Order of two Bloch levels at X in a square lattice with plane group p4

A particle in the infinite continuum has H = −∇² + V, with

V = −0.2 C₁ − 0.05 C₂
C₁ = cos x + cos y
C₂ = cos(2x + y) + cos(x − 2y)

Lengths are in units of a/2π and energies of (2πħ/a)²/2m, for a square of side a. Reciprocal vectors G = (h, j) have integer entries, and |G|² = h² + j².

At Bloch vector k = (1/2, 0), sector A is odd under (x, y) → (−x, −y). Sector B is even under (−x, −y). Bound their lowest levels, E_A and E_B, and Δ = E_B − E_A.

Bounds are rounded outwards (lower ones down, upper ones up). Percentages, and bounds on Δ for this V, come from the printed numbers.

Term by term, V ≥ v = −(0.2×2 + 0.05×2) = −0.5.

Sector A has symmetrized waves of kinetic energy 0.25, 1.25, 1.25, …, of which twelve are needed.

function | kinetic energy t | mean square
f₁ = sin(x/2) | 0.25 | 1/2
f₂ = sin(x/2 + y) | 1.25 | 1/2
f₃ = sin(x/2 − y) | 1.25 | 1/2
f₄ = sin(3x/2) | 2.25 | 1/2
f₅ = sin(3x/2 + y) | 3.25 | 1/2
f₆ = sin(3x/2 − y) | 3.25 | 1/2
f₇ = sin(x/2 + 2y) | 4.25 | 1/2
f₈ = sin(x/2 − 2y) | 4.25 | 1/2
f₉ = sin(3x/2 − 2y) | 6.25 | 1/2
f₁₀ = sin(5x/2 + y) | 7.25 | 1/2
f₁₁ = sin(x/2 − 3y) | 9.25 | 1/2
f₁₂ = sin(5x/2 + 2y) | 10.25 | 1/2

C₁f₁ = −(1/2) f₁ + (1/2) f₂ + (1/2) f₃ + (1/2) f₄
C₂f₁ = −(1/2) f₅ − (1/2) f₈ + (1/2) f₉ + (1/2) f₁₀
Vf₁ = 0.1 f₁ − 0.1 f₂ − 0.1 f₃ − 0.1 f₄ + 0.025 f₅ + 0.025 f₈ − 0.025 f₉ − 0.025 f₁₀
C₁f₂ = (1/2) f₁ − (1/2) f₃ + (1/2) f₅ + (1/2) f₇
C₂f₂ = −(1/2) f₄ + (1/2) f₆ − (1/2) f₁₁ + (1/2) f₁₂
Vf₂ = −0.1 f₁ + 0.1 f₃ + 0.025 f₄ − 0.1 f₅ − 0.025 f₆ − 0.1 f₇ + 0.025 f₁₁ − 0.025 f₁₂

So f₁ has energy θ = 0.25 + 0.1 = 0.35, and squared couplings (after normalization) w₂ = 0.1² = 0.01, w₃ = 0.1² = 0.01, w₄ = 0.1² = 0.01, w₅ = 0.025² = 0.000625, w₈ = 0.025² = 0.000625, w₉ = 0.025² = 0.000625 and w₁₀ = 0.025² = 0.000625. Orthogonal to f₁ and f₂, H ≥ t + v ≥ 1.25 − 0.5 = 0.75. So E = 0.3133 is a lower bound if the Schur complement of H − E on f₁ and f₂ is nonnegative. Each other function lowers that by at most the product of its couplings over t + v − E, which leaves 1/2 × [[a, b], [b, c]], with
a = 0.0367 − 0.01/0.4367 − 0.01/1.4367 − 0.000625/2.4367 − 0.000625/3.4367 − 0.000625/5.4367 − 0.000625/6.4367 ≥ 0.00619
c = 0.9367 − 0.01/0.4367 − 0.000625/1.4367 − 0.010625/2.4367 − 0.01/3.4367 − 0.000625/8.4367 − 0.000625/9.4367 ≥ 0.90595
|b| = |−0.1 + 0.01/0.4367 + 0.0025/1.4367 + 0.0025/2.4367| ≤ 0.07434
As a > 0 and ac ≥ b², E_A ≥ 0.3133. From above, f₁ + u f₂ has energy (0.35 − 0.2 u + 1.25 u²)/(1 + u²), and u = 0.11 gives E_A ≤ 0.3391.

Sector B starts at t = 0.25, 1.25, 1.25, …, of which twelve are needed.

function | t | mean square
g₁ = cos(x/2) | 0.25 | 1/2
g₂ = cos(x/2 + y) | 1.25 | 1/2
g₃ = cos(x/2 − y) | 1.25 | 1/2
g₄ = cos(3x/2) | 2.25 | 1/2
g₅ = cos(3x/2 + y) | 3.25 | 1/2
g₆ = cos(3x/2 − y) | 3.25 | 1/2
g₇ = cos(x/2 + 2y) | 4.25 | 1/2
g₈ = cos(x/2 − 2y) | 4.25 | 1/2
g₉ = cos(3x/2 − 2y) | 6.25 | 1/2
g₁₀ = cos(5x/2 + y) | 7.25 | 1/2
g₁₁ = cos(x/2 − 3y) | 9.25 | 1/2
g₁₂ = cos(5x/2 + 2y) | 10.25 | 1/2

C₁g₁ = (1/2) g₁ + (1/2) g₂ + (1/2) g₃ + (1/2) g₄
C₂g₁ = (1/2) g₅ + (1/2) g₈ + (1/2) g₉ + (1/2) g₁₀
Vg₁ = −0.1 g₁ − 0.1 g₂ − 0.1 g₃ − 0.1 g₄ − 0.025 g₅ − 0.025 g₈ − 0.025 g₉ − 0.025 g₁₀
C₁g₂ = (1/2) g₁ + (1/2) g₃ + (1/2) g₅ + (1/2) g₇
C₂g₂ = (1/2) g₄ + (1/2) g₆ + (1/2) g₁₁ + (1/2) g₁₂
Vg₂ = −0.1 g₁ − 0.1 g₃ − 0.025 g₄ − 0.1 g₅ − 0.025 g₆ − 0.1 g₇ − 0.025 g₁₁ − 0.025 g₁₂

Here θ = 0.25 − 0.1 = 0.15, and w₂ = 0.1² = 0.01, w₃ = 0.1² = 0.01, w₄ = 0.1² = 0.01, w₅ = 0.025² = 0.000625, w₈ = 0.025² = 0.000625, w₉ = 0.025² = 0.000625 and w₁₀ = 0.025² = 0.000625. Keeping g₁ and g₂, with E = 0.1149 below 1.25 − 0.5:
a = 0.0351 − 0.01/0.6351 − 0.01/1.6351 − 0.000625/2.6351 − 0.000625/3.6351 − 0.000625/5.6351 − 0.000625/6.6351 ≥ 0.01262
c = 1.1351 − 0.01/0.6351 − 0.000625/1.6351 − 0.010625/2.6351 − 0.01/3.6351 − 0.000625/8.6351 − 0.000625/9.6351 ≥ 1.11205
|b| = |−0.1 − 0.01/0.6351 − 0.0025/1.6351 − 0.0025/2.6351| ≤ 0.11823
As a > 0 and ac ≥ b², E_B ≥ 0.1149. From above, g₁ + u g₂ has energy (0.15 − 0.2 u + 1.25 u²)/(1 + u²), and u = 0.09 gives E_B ≤ 0.1410.

So far −0.2242 ≤ Δ ≤ −0.1723, which already puts B lower. Now let P project on a sector's n functions of least kinetic energy, listed above or not. Ritz's upper bound ignores the rest. Schur's lower bound keeps the couplings to them, but lowers V to −0.5 among them. Aronszajn's lowers W = V + 0.5 ≥ 0 to WP(PWP)⁻¹PW, and also bounds the second level, which Temple's inequality needs.

sector | n | Ritz (upper) | Schur | Aronszajn | Temple | (upper − best lower)/splitting | time
A | 1 | 0.350 | 0.298 | 0.301 | 0.268 | 24% | 3 ms
A | 3 | 0.3307 | 0.3236 | 0.3236 | 0.3168 | 3.5% | 3 ms
A | 8 | 0.32554 | 0.32531 | 0.32531 | 0.32396 | 0.11% | 3 ms
A | 19 | 0.32533019 | 0.32532995 | 0.32532995 | 0.32532678 | 0.00012% | 4 ms
B | 1 | 0.150 | 0.111 | 0.115 | 0.095 | 17% | 3 ms
B | 3 | 0.1302 | 0.1227 | 0.1229 | 0.1161 | 3.6% | 3 ms
B | 8 | 0.12438 | 0.12414 | 0.12414 | 0.12295 | 0.12% | 4 ms
B | 19 | 0.12415758 | 0.12415735 | 0.12415735 | 0.12415475 | 0.00011% | 4 ms

Hence −0.20117284 ≤ Δ ≤ −0.20117237, and B is lower. Among all the levels at this k (uncertified), E_A is band 2 and E_B is band 1.

First-order perturbation theory gives Δ = −0.2. Second order gives 0.35 − 0.02/1 − 0.01/2 − 0.000625/3 − 0.000625/4 − 0.000625/6 − 0.000625/7 ≈ 0.32444 for A, which is provably too low, by about 0.44% of |Δ|. For B it gives 0.15 − 0.02/1 − 0.01/2 − 0.000625/3 − 0.000625/4 − 0.000625/6 − 0.000625/7 ≈ 0.12444, which is provably too high, by about 0.14% of |Δ|.

By Hellmann–Feynman, ⟨C⟩ is a level's slope in that term's amplitude. The means in the converged states are uncertified, and the last column is proved.

term | mean in f₁ | in state A | in g₁ | in state B | Δ without the term
C₁ | −1/2 | −0.26 | 1/2 | 0.75 | [−0.000001, 0.000001]
C₂ | 0 | 0.01 | 0 | 0.04 | [−0.200, −0.199]